Ground state of 26 particles with the Coulomb repulsion 1/r on a cone

26 identical classical particles lie on the cone z = 0.5ρ, ρ ≤ 1 (ρ is the distance from the z axis). Each of the 325 pairs adds v = 1/r, with r the straight-line distance. Enclose the lowest energy E₀ over all configurations.

Bounds, including the cost of any other n, are rounded outwards (lower ones down, upper ones up). Gaps come from the printed bounds.

The tangent in r² at r = 1.44 gives v ≥ 1.0416 − 0.16745r² (rounded outwards). All points lie in a ball of squared radius 1, so Σ_pairs r² ≤ 676, and E₀ ≥ 225. A regular 26-gon at ρ = 1 has the distances 0.241, 0.479, 0.709, 0.929, 1.136, 1.326, 1.497, 1.646, 1.771, 1.87, 1.942, 1.985, 2. Unrounded, they give v = 4.148, 2.089, 1.410, 1.076, 0.8802, 0.7540, 0.6680, 0.6075, 0.5647, 0.5348, 0.5150, 0.5037, 0.5000, so E₀ ≤ 364.1.

The best of 600 numerical descents (point group C5v), with its particles grouped by place on the meridian, and with distances and energies from the unrounded positions:
particles | ρ | z | azimuths φ (°) | nearest r | Σv within
1 | 0 | 0 | – | 0.58 | 0
5 | 0.519 | 0.259 | 63 135 207 279 351 | 0.55 | 13.2672
20 | 1 | 0.5 | 0 18 36 54 72 90 108 126 144 162 180 198 216 234 252 270 288 306 324 342 | 0.311 | 198.6940
Pairs between rows add 8.6215 (1 with 2), 17.8885 (1 with 3), 102.8006 (2 with 3). The total, verified and rounded up, gives E₀ ≤ 341.272.

Let K(x, x′) = Σ_m K_m(s, s′) cos m(φ − φ′), s being the place on the meridian. If each K_m is a positive semidefinite form in a few functions of s, then Σ_ij K, with i = j included, is a sum of squares. Subtracting it and sharing the one-body terms among the pairs gives E₀ ≥ 325 min [v − 2K(x, x′) + W(x) + W(x′)] with W = −K(x, x)/25. With functions adapted to the trial configuration above, a semidefinite program picks K at sampled positions, and the minimum is then bounded rigorously on small cells that cover all positions. Its dual, the relaxed optimum, is a pair distribution that no configuration need have. The table gives its (uncertified) particle count and mean z in zones cut midway between the rows above. Gaps are relative to 26a|v′(a)| = 83.1, with a = 0.313 the median nearest distance.
functions for m = 0, 1, … | relaxed optimum | lower bound | gap | seconds
4 2 2 1 1 | 1.01 at ≈0, 0.01 at 0.25, 24.98 at 0.5 | 300.3 | 49% | 6.3
5 3 2 2 2 1 1 1 | 0.81 at ≈0, 2.55 at 0.21, 22.64 at 0.5 | 326.1 | 18% | 6.8
6 5 4 4 3 3 2 2 1 1 1 1 | 1 at ≈0, 4.01 at 0.25, 20.99 at 0.5 | 337.94 | 4.0% | 8.1
9 7 6 6 5 5 4 4 3 3 2 2 2 1 1 1 1 1 | 1 at ≈0, 5 at 0.26, 20 at 0.5 | 341.181 | 0.11% | 14
12 10 9 8 8 7 7 6 6 5 5 4 4 4 3 3 2 2 2 1 1 1 1 1 1 | 1 at ≈0, 5 at 0.26, 20 at 0.5 | 341.216 | 0.067% | 13

A harmonic costs nothing on a thin ring where its own sum vanishes. On the trial's largest row, the unrounded angles give Σ_ij cos m(φ − φ′) = 0, 0, 0, 0, 0.01, 0, 0, 0, 0, 0.0002, 0, 0, 0, 0 for m = 1 to 14. Most of the best kernel's gap of 0.056 is lost in passing from sampled positions to whole cells.

The number n of particles with z < 0.125 is 1 in the trial and 1 in the best kernel's relaxed optimum. Once n is fixed, pairs with two, one or no particles there can have separate minima. For n = 1 a new kernel gives 25 × 1.052647 + 300 × 1.049677 ≥ 341.219. One more kernel is made for n = 0 and one for n = 2 to 26 together (67 s in all), and each n takes the best bound from any kernel, the earlier ones included:
n | E, at least
0 | 342.590
1 | 341.219
2 | 342.221
3 | 343.292
4 to 26 | 344.318
Every ground state thus has n = 1, and any other n costs at least 0.94 more. In all, 341.219 ≤ E₀ ≤ 341.272, a gap of 0.064% against the tangent's 140%.